Ground-state bootstrap of a ring of quartic oscillators with one diagonal

On the whole of ℝ⁴, with ħ = 1, H = ½(p_x² + p_y² + p_z² + p_w²) + V and
  V = 0.5(x² + y² + z² + w²) + 0.5(x⁴ + y⁴ + z⁴ + w⁴) + 0.5[(x − w)² + (x − y)²] − (xz + yz + zw).
Bound the ground energy E₀ on both sides.

Bounds, including derived ones, are rounded outwards (lower ones down, upper ones up). Widths and growth factors come from the printed numbers, and keep two significant digits.

Expanded, V = 0.5x⁴ + 0.5y⁴ + 0.5z⁴ + 0.5w⁴ + 1.5x² − xy − xz − xw + y² − yz + 0.5z² − zw + w². The ground state is invariant under (x, y, z, w) → (−x, −y, −z, −w) and (y, w) → (w, y). The partial derivatives of V are
  V_x = 2x³ + 3x − y − z − w
  V_y = 2y³ − x + 2y − z
  V_z = 2z³ − x − y + z − w
  V_w = 2w³ − x − z + 2w
Stationarity, ⟨[H, O]⟩ = 0, gives
  O = xp_x: ⟨p_x²⟩ = 2⟨x⁴⟩ + 3⟨x²⟩ − ⟨xy⟩ − ⟨xz⟩ − ⟨xw⟩
  O = yp_y: ⟨p_y²⟩ = 2⟨y⁴⟩ − ⟨xy⟩ + 2⟨y²⟩ − ⟨yz⟩
  O = zp_z: ⟨p_z²⟩ = 2⟨z⁴⟩ − ⟨xz⟩ − ⟨yz⟩ + ⟨z²⟩ − ⟨zw⟩
  O = xp_y − yp_x: −2⟨x³y⟩ + 2⟨xy³⟩ − ⟨x²⟩ − ⟨xy⟩ − ⟨xz⟩ + ⟨y²⟩ + ⟨yz⟩ + ⟨yw⟩ = 0
  O = xp_z − zp_x: −2⟨x³z⟩ + 2⟨xz³⟩ − ⟨x²⟩ − ⟨xy⟩ − 2⟨xz⟩ − ⟨xw⟩ + ⟨yz⟩ + ⟨z²⟩ + ⟨zw⟩ = 0
  O = xp_w − wp_x: −2⟨x³w⟩ + 2⟨xw³⟩ − ⟨x²⟩ − ⟨xz⟩ − ⟨xw⟩ + ⟨yw⟩ + ⟨zw⟩ + ⟨w²⟩ = 0
So E₀ = ⟨ε⟩, with ε = 1.5x⁴ + 1.5y⁴ + 1.5z⁴ + 1.5w⁴ + 3x² − 2xy − 2xz − 2xw + 2y² − 2yz + z² − 2zw + 2w².

Every state has ⟨O†O⟩ ≥ 0, and the ground state also has ⟨O†[H, O]⟩ ≥ 0, as O cannot lower its energy. For O = ∂_x + W, with a polynomial W, these are ⟨P⟩ ≥ 0 and ⟨N⟩ ≥ 0, where
  P = xV_x + W² − W_x, N = ½V_xx − 2WV_x + 0.5|∇W|², and likewise in the other variables.

From below:
  O = ∂_x + 1.8x − 0.3y − 0.4z − 0.3w: P₁ = 2x⁴ + 6.24x² − 2.08xy − 2.44xz − 2.08xw + 0.09y² + 0.24yz + 0.18yw + 0.16z² + 0.24zw + 0.09w² − 1.8
  O = ∂_y − 0.3x + 1.6y − 0.4z − 0.1w: P₂ = 2y⁴ + 0.09x² − 1.96xy + 0.24xz + 0.06xw + 4.56y² − 2.28yz − 0.32yw + 0.16z² + 0.08zw + 0.01w² − 1.6
  O = ∂_z − 0.4x − 0.4y + 1.3z − 0.4w: P₃ = 2z⁴ + 0.16x² + 0.32xy − 2.04xz + 0.32xw + 0.16y² − 2.04yz + 0.32yw + 2.69z² − 2.04zw + 0.16w² − 1.3
  O = ∂_w − 0.3x − 0.1y − 0.4z + 1.6w: P₄ = 2w⁴ + 0.09x² + 0.06xy + 0.24xz − 1.96xw + 0.01y² + 0.08yz − 0.32yw + 0.16z² − 2.28zw + 4.56w² − 1.6
  ε − 0.5P₁ − 0.5P₂ − 0.5P₃ − 0.5P₄ = 0.5x⁴ + 0.5y⁴ + 0.5z⁴ + 0.5w⁴ − 0.29x² − 0.17xy − 0.17xw − 0.41y² + 0.07yw − 0.585z² − 0.41w² + 3.15
This equals 2.65 + vᵀGv, where the positive pivots of G's Gaussian elimination show that it is a sum of squares:
  v = (w², z², yw, y², xw, xy, x², 1), G = [0.5, 0, 0, −0.05, 0, 0.072, −0.07, −0.205; 0, 0.5, 0, 0, 0, 0, 0, −0.2925; 0, 0, 0.1, 0, −0.072, −0.072, −0.038, 0.035; −0.05, 0, 0, 0.5, 0.072, 0, −0.07, −0.205; 0, 0, −0.072, 0.072, 0.14, 0.038, 0, −0.085; 0.072, 0, −0.072, 0, 0.038, 0.14, 0, −0.085; −0.07, 0, −0.038, −0.07, 0, 0, 0.5, −0.145; −0.205, −0.2925, 0.035, −0.205, −0.085, −0.085, −0.145, 0.5], pivots ≈ 0.50, 0.50, 0.10, 0.50, 0.078, 0.075, 0.46, 0.010
Hence E₀ ≥ 2.65.

From above:
  O = ∂_x + 2.5x − 0.1z: N₅ = −10x⁴ + 0.4x³z − 12x² + 5xy + 5.6xz + 5xw − 0.2yz − 0.2z² − 0.2zw + 4.63
  O = ∂_y + 2.3y: N₆ = −9.2y⁴ + 4.6xy − 6.2y² + 4.6yz + 3.645
  O = ∂_z − 0.1x + 2.5z: N₇ = 0.4xz³ − 10z⁴ − 0.2x² − 0.2xy + 5.2xz − 0.2xw + 5yz − 2z² + 5zw + 3.63
  O = ∂_w + 2.3w: N₈ = −9.2w⁴ + 4.6xw + 4.6zw − 6.2w² + 3.645
  −ε − 0.21N₅ − 0.23N₆ − 0.19N₇ − 0.23N₈ = 0.6x⁴ − 0.084x³z − 0.076xz³ + 0.616y⁴ + 0.4z⁴ + 0.616w⁴ − 0.442x² − 0.07xy − 0.164xz − 0.07xw − 0.574y² + 0.034yz − 0.578z² + 0.034zw − 0.574w² − 3.3387
This is −4.1 plus a sum of squares, whose exact Gram matrix has size 10.
Hence E₀ ≤ 4.1.

Give weight 1 to x, y, z and w and weight 2 to each momentum. Both conditions, for all O up to a total weight, and stationarity, for products of two such O, form a semidefinite program in the moments. Its least and greatest ⟨H⟩ bound E₀, and its duals are checked exactly. The width between the bounds is relative to the zero-point energy, E₀ − min V ≈ 3.42.

constraints | free moments | lower | upper | width | seconds
⟨V⟩ with position moments only | 29 | −0.2183 | none | — | 0.04
weight 2, without ⟨O†[H, O]⟩ ≥ 0 | 26 | 2.73 | none | — | 0.05
weight 2 (19 operators) | 26 | 2.73 | 3.93 | 0.35 | 0.09
weight 3 (55 operators) | 88 | 3.2005 | 3.243 | 0.012 | 0.9
weight 4 (140 operators) | 228 | 3.203539 | 3.20394 | 1.2×10⁻⁴ | 21

Trial states give E₀ ≤ 3.34 (Hartree product) and E₀ ≤ 3.203559 (15 oscillator states a variable). The bootstrap's upper bound passes the first at weight 3.

With constraints left out at weight 3, each bound's distance from the opposite end of the best interval, [3.203539, 3.203559], grows by the factor in brackets:

restriction | lower | upper
momenta appear in no product | 3.1950 (×2.8) | 3.68 (×12)
no O above weight 2 mixes variables | 3.1939 (×3.2) | 3.274 (×1.8)
no O above weight 2 mixes three variables | 3.2004 (×1.0) | 3.243 (×1.0)
⟨O†O⟩ only to weight 2 | 2.73 (×150) | 3.93 (×18)
no O of weight 3 acts on z | 3.04 (×53) | 3.45 (×6.2)

The same constraints bound other means. The further columns are uncertified.

mean of | certified at weight 3 | a loose optimum at weight 2, without ⟨O†[H, O]⟩ ≥ 0 | Hartree product state
x² | [0.264, 0.276] | 0.3796 | 0.24
y² | [0.285, 0.298] | 0.41 | 0.27
z² | [0.340, 0.370] | 0.59 | 0.31
xy | [0.051, 0.063] | 0.15 | 0 within 10⁻⁴
zw | [0.067, 0.086] | 0.21 | 0 within 10⁻⁴
yw | [0.024, 0.036] | 0.11 | 0 within 10⁻⁴
x⁴ | [0.203, 0.218] | 0.1441 | 0.16
p_x² | [1.034, 1.047] | 0.91 | 1.05

The loose optimum has ⟨x⁴⟩/⟨x²⟩² = 1.00, as if |x| took a single value, while the true ratio is in [2.66, 3.13]. The covariance of x and y is in [0.051, 0.063], so they are correlated. The harmonic approximation min V + ½Σω, with min V ≈ −0.218 and ω ≈ 1.16, 1.85, 2.28, 2.33, gives 3.592, which is provably too high.